The scattering length of the potential e^(−r) + 12r e^(−3r) in the s wave, bounded by its Born series

In the continuum in three dimensions, H = −∇² + g v(r) (ħ = 1, mass ½), with v(r) = e^(−r) + 12r e^(−3r). At zero energy and ℓ = 0 the radial function R approaches 1 − a/r. How tightly do N Born terms confine a at g = −0.7 and g = 10, and what changes with v multiplied by e^(−r)?

Bounds are rounded outwards (lower ones down, upper ones up), as is the limit on the eigenvalues x, but coefficients in formulas go to the nearest. Percentages, except shares of μ, come from the printed numbers.

Expand r R = Σ(−g)ⁿfₙ from the free solution f₀ = r. Later orders are bounded and solve −fₙ₊₁″ = v fₙ with fₙ₊₁(0) = 0. Then a = m₀g − m₁g² + m₂g³ − …, with mₙ = fₙ₊₁(∞).

v f₀ = r e^(−r) + 12r²e^(−3r)
f₁ = 26/9 − (2 + r)e^(−r) − (8/9 + 16r/9 + 4r²/3)e^(−3r)
m₀ = 26/9 ≈ 2.888889
v f₁ = 26e^(−r)/9 − (2 + r)e^(−2r) + 104r e^(−3r)/3 − (8/9 + 232r/9 + 40r²/3)e^(−4r) − (32r/3 + 64r²/3 + 16r³)e^(−6r)
f₂ = 4259/1296 − 26e^(−r)/9 + (3/4 + r/4)e^(−2r) − (208/81 + 104r/27)e^(−3r) + (169/144 + 22r/9 + 5r²/6)e^(−4r) + (20/81 + 74r/81 + 28r²/27 + 4r³/9)e^(−6r)
m₁ = 4259/1296 ≈ 3.286265
m₂ ≈ 4.198074, m₃ ≈ 5.453740, m₄ ≈ 7.105609, m₅ ≈ 9.262759, m₆ ≈ 12.07600

These are moments of a positive measure μ on the eigenvalues x of the Birman–Schwinger kernel K = √v (−∇²)⁻¹ √v, and a = ∫ g dμ/(1 + gx). Here Tr K = 17/9 ≈ 1.8889 and Tr K² = 16/9 ≈ 1.7778, which exceeds each x², so 0 < x < 1/0.74. For g > −0.74, Jensen's inequality for dμ shows that (26g/9)/(1 + 4259g/3744) is below a for repulsion and above it for attraction. For x dμ it gives a ≤ 26g/9 − (4259g²/1296)/(1 + 1.27746g). For (1 − 0.74x)dμ, whose mean is (m₁ − 0.74m₂)/(m₀ − 0.74m₁) ≈ 0.393151, it gives a ≥ 0.644582g/(1 + 0.393151g) + 2.24431g/(1 + 50g/37). With m₀m₂ − m₁² ≈ 1.3282, m₀m₃ − m₁m₂ ≈ 1.9593 and m₁m₃ − m₂² ≈ 0.29861, the two-point Gauss rule sharpens the first formula to (26g/9 + 0.975122g²)/(1 + 1.47510g + 0.224821g²). Decimals are shown rounded, while these formulas, the Born sums and the bounds use unrounded ones. The tables use such rules for N moments, fixing nodes at the ends of the range as needed (Radau, Lobatto), and gaps are relative to a as found by direct integration.

At g = −0.7 the sector has no bound state, since 0.7 < 0.74:
N | Born sum | lower | upper | gap
1 | −2.022 | −37.5 | −2.0 | 177%
2 | −3.632 | −31.9 | −9.9 | 110%
3 | −5.072 | −29.7 | −17.2 | 62%
4 | −6.382 | −27.7 | −19.90 | 39%
5 | −7.576 | −21.9 | −20.0394 | 9.3%
6 | −8.666 | −20.18 | −20.04736 | 0.66%
7 | −9.660 | −20.0506 | −20.0475452 | 0.015%
Direct integration (uncertified) gives −20.0475503, so the four-term sum misses by 68% and the Gauss rule by 0.74%.

At g = 10 the series diverges, its radius being below m₀/m₁ ≈ 0.8791:
N | Born sum | lower | upper | gap
1 | 28.89 | 1.99 | 28.9 | 773%
2 | −299.7 | 2.33 | 6.25 | 113%
3 | 3898 | 2.85 | 5.04 | 63%
4 | −50640 | 3.30 | 4.58 | 37%
5 | 659900 | 3.32 | 3.574 | 7.3%
6 | −8603000 | 3.470 | 3.563 | 2.7%
7 | 1.122×10⁸ | 3.471 | 3.4861 | 0.43%
Direct integration (uncertified) gives 3.4826, so the upper bound has 86% of the slack at N = 4.

With v multiplied by e^(−r):
v f₀ = r e^(−2r) + 12r²e^(−4r)
f₁ = 17/32 − (1/4 + r/4)e^(−2r) − (9/32 + 3r/4 + 3r²/4)e^(−4r)
m₀ = 17/32 = 0.53125
v f₁ = 17e^(−2r)/32 − (1/4 − 49r/8)e^(−4r) − (9/32 + 15r/4 + 15r²/4)e^(−6r) − (27r/8 + 9r² + 9r³)e^(−8r)
f₂ = 2651/12288 − 17e^(−2r)/128 − (45/256 + 49r/128)e^(−4r) + (23/384 + 25r/144 + 5r²/48)e^(−6r) + (135/4096 + 333r/2048 + 63r²/256 + 9r³/64)e^(−8r)
m₁ = 2651/12288 ≈ 0.2157389
m₂ ≈ 0.09534817, m₃ ≈ 0.04258858
Now Tr K = 5/8 = 0.625, so 0 < x < 1/1.6. For g > −1.6, 0.407420g/(1 + 0.339564g) + 0.123830g/(1 + 5g/8) ≤ a ≤ 17g/32 − (2651g²/12288)/(1 + 0.441961g). At g = −0.7 that is −0.5283 ≤ a ≤ −0.52494, around the integrated −0.5251802, a gap of 0.64% instead of 62%. The Gauss rule (17g/32 + 0.0498419g²)/(1 + 0.499917g + 0.0235357g²) gives a ≤ −0.5251773. Numerically, the largest x is 1/2.234 instead of 1/0.7670, and its share of μ 89% instead of 85%.